Moment hierarchy for the spin-1 Heisenberg model on a bond-depleted face-centred cubic lattice, J = (1, 0.4)

Spins 1 sit on an infinite face-centred cubic lattice with 1/2 of its bonds removed. Its 3D cell has three sites (A1 to A3), and A3(0,0,1) is A3 shifted by (0,0,1) cells. Each cell's nine bonds form two symmetry classes:
class 1, J₁ = 1: A1–A2, A1–A3(0,0,1), A2–A3 (making chains)
class 2, J₂ = 0.4: A1–A1(1,0,0), A1–A1(0,1,0), A2–A2(1,0,0), A2–A2(1,−1,0), A3–A3(0,1,0), A3–A3(1,−1,0) (making sheets)
H = Σ J Sᵢ·Sⱼ counts each bond once, with ħ = 1. Bound the ground-state energy per site, e.

Bounds and proved ranges are rounded outwards (lower ends down, upper ends up), and a tiny safety margin can shift even round values. Gaps and percentages come from the printed numbers.

Let c₁, c₂ be the means of ⟨S·S⟩ over each class. Then e = c₁ + 0.8 c₂. Squares give a first bound. Their four-spin terms cancel by S×S = iS, and an unbonded pair is given its extreme S·S.
Let S be A1's spin, and L₁ the sum over A2, A3(0,0,1) and L₂ the sum over A1(1,0,0), A1(−1,0,0), A1(0,1,0), A1(0,−1,0). For U = −4.23 S − L₁ − 0.37 L₂ + iS×(L₁ + 0.37 L₂) and V = 4.23 + S·(L₁ + 0.37 L₂),
  0 ≤ U†·U + V² = 53.6787 + 22.38 S·L₁ + 8.9799 S·L₂ + 3L₁² + 2.22 L₁·L₂ + 0.4107 L₂².
On average S·L₁ = 2c₁, S·L₂ = 4c₂, L₁² ≤ 6, L₁·L₂ ≤ 8 and L₂² ≤ 20, so 44.76 c₁ + 35.9196 c₂ ≥ −97.6527.
Multiplying by 0.02227 gives e ≥ −2.17473 + R, with the remainder R = 0.0032 c₁ + 0.00008 c₂ (rounded away from zero). Since c₁ ≥ −2 and c₂ ≥ −2, R ≥ −0.00656. So e ≥ −2.1813.

Any state bounds e from above. These repeat a unit along the given cell vectors, perhaps with commuting or disjoint gates on top, so that interval arithmetic can evaluate them on the infinite lattice.
optimized unit | repeated by | e ≤
nine unentangled spins | (2,−1,0) (1,1,0) (0,1,−1) | −1.3396
nine spins with 27 commuting gates exp(−iθSᶻSᶻ), one a bond, in local axes | (2,−1,0) (1,1,0) (0,1,−1) | −1.5649
one 9-site cluster | (2,−1,0) (1,1,0) (0,1,−1) | −1.5366
one 8-site and one 7-site cluster joined by two 3-site gates | (2,−1,0) (1,2,0) (1,−1,−1) | −1.5653

The matrix ⟨P†Q⟩ over any list of operators is positive semidefinite in every state. A ground state averaged over symmetries keeps its energy, so entries can be equated under translations and 6 point operations, and many vanish or coincide by spin symmetries and time reversal. Optimizing over the remaining entries, or moments, is a semidefinite program, whose dual certificate is verified in interval arithmetic. The list is centred on A1, with 1 included, and reach is the sum of an operator's sites' distances from the centre, in bonds. For example, with A1, A2, A1(1,0,0) as sites 0 to 2, the matrix's real part, summed over components, includes
P \ Q | S₀ | S₁ | S₂ | iS₀×S₁ | iS₀×S₂
S₀ | 2 | c₁ | c₂ | −c₁ | −c₂
S₁ | c₁ | 2 | ⟨S₁·S₂⟩ | c₁ | 0
S₂ | c₂ | ⟨S₁·S₂⟩ | 2 | 0 | c₂
iS₀×S₁ | −c₁ | c₁ | 0 | 4 − c₁ − ⟨(S₀·S₁)²⟩ | 2⟨S₁·S₂⟩ − Re⟨(S₀·S₁)(S₀·S₂)⟩
iS₀×S₂ | −c₂ | 0 | c₂ | 2⟨S₁·S₂⟩ − Re⟨(S₀·S₁)(S₀·S₂)⟩ | 4 − c₂ − ⟨(S₀·S₂)²⟩

rung | operators added (how many) | moments | e ≥ | relative gap to −1.5653 | uncertified c₁, c₂ | seconds
1 | Sᵢ to reach 1 (7) | 9 | −3.6001 | 130% | −2.00, −2.00 | <0.1
2 | Sᵢ to reach 2 (29) | 48 | −2.8001 | 79% | −2.00, −1.00 | <0.1
3 | Sᵢ·Sⱼ on bonds to reach 4 (48) | 242 | −2.8001 | 79% | −2.00, −1.00 | <0.1
4 | Sᵢ×Sⱼ on bonds to reach 1 (6) | 242 | −1.8631 | 19% | −1.38, −0.60 | 0.1
5 | rank-2 SᵢSⱼ on bonds to reach 1 (6) | 242 | −1.8631 | 19% | −1.38, −0.60 | <0.1
6 | products of spins two steps apart to reach 2 (111) | 1242 | −1.8126 | 16% | −1.33, −0.60 | 0.9
7 | three-spin products to reach 2 (60) | 1389 | −1.8088 | 16% | −1.32, −0.61 | 1
8 | Sᵢ to reach 3 (79); Sᵢ×Sⱼ on bonds to reach 4 (48); rank-2 SᵢSⱼ on bonds to reach 4 (48); products of spins two steps apart to reach 3 (183) | 4194 | −1.7597 | 12% | −1.30, −0.57 | 14
Rank 2 is the symmetric traceless part of the tensor product, and pairs two steps apart get all three products. Three-spin products live on connected triples, as Sᵢ(Sⱼ·Sₖ) and Sᵢ·(Sⱼ×Sₖ). The levels of a two-arm star require 2c₁ ≥ −3, but rungs 1, 2 and 3 have −4.00, −4.00 and −4.00. Rung 4 has −2.76.

Starting from rung 7's −1.8088, each group of operators is either dropped or extended by one shell, and the extensions' gains were used to choose rung 8:
operators | e ≥ if dropped | next reach (how many) | moments | e ≥ if extended
Sᵢ | −1.9121 | 3 (79) | 2414 | −1.7774
Sᵢ·Sⱼ on bonds | −1.8169 | 5 (126) | 2558 | −1.8054
Sᵢ×Sⱼ on bonds | −1.8596 | 3 (36) | 2157 | −1.7820
rank-2 SᵢSⱼ on bonds | −1.8088 | 3 (36) | 2157 | −1.8088
products of spins two steps apart | −1.8532 | 3 (183) | 2283 | −1.8047
three-spin products | −1.8126 | not run | – | –
Dropping Sᵢ costs most, 0.1033 or 42% of that rung's gap. Of the extensions that were run, that of Sᵢ gains most, 0.0314 or 13% of that rung's gap. Adding Sᵢ×Sⱼ on bonds gained 0.937 at first, but only 0.0508 of that is lost by dropping them now.

Rung 8 raises the −2.1813 worked out above to −1.7597, with a separate certificate that isn't printed. So −1.7597 ≤ e ≤ −1.5653, which is 0.2257 to 0.4201 below the unentangled state's −1.3396. Minimizing and maximizing a mean under rung 7 and e ≤ −1.5653 bounds it too.
symmetry-averaged mean | rung 8, uncertified | best trial state | proved range
c₁ | −1.304 | −1.299 | −1.462 to −0.722
c₂ | −0.570 | −0.333 | −1.054 to −0.129
S·S on A1–A2(0,1,0) (2 steps) | 0.357 | not run | −0.242 to 0.599
S·S on A1–A1(1,−1,0) (2 steps) | −0.223 | not run | −0.873 to 0.780
S·S on A1–A2(−1,2,0) (3 steps) | −0.473 | not run | ≥ −1.779
S·S on A1–A3(−1,0,0) (3 steps) | −0.362 | not run | −0.897 to 0.532
S·S on A1–A3(−2,1,0) (4 steps) | 0.469 | not run | not run

At other values of J₂, rung 7 and a state with commuting gates, its repeating unit and angles chosen afresh for each row, give these bounds, beside the rung's uncertified means:
J₂ | e ≥ | e ≤ | relative gap | c₁ | c₂ | S·S on A1–A2(0,1,0)
−0.2 | −1.6893 | −1.6007 | 5.5% | −1.38 | 0.78 | −0.81
0 | −1.4633 | −1.2789 | 14% | −1.46 | 0.00 | 0.00
0.2 | −1.5966 | −1.3994 | 14% | −1.41 | −0.46 | 0.40
0.6 | −2.0924 | −1.7849 | 17% | −1.13 | −0.81 | 0.23
0.8 | −2.4424 | −2.1136 | 16% | −0.95 | −0.93 | 0.17
1.2 | −3.2520 | −2.9100 | 12% | −0.68 | −1.07 | 0.10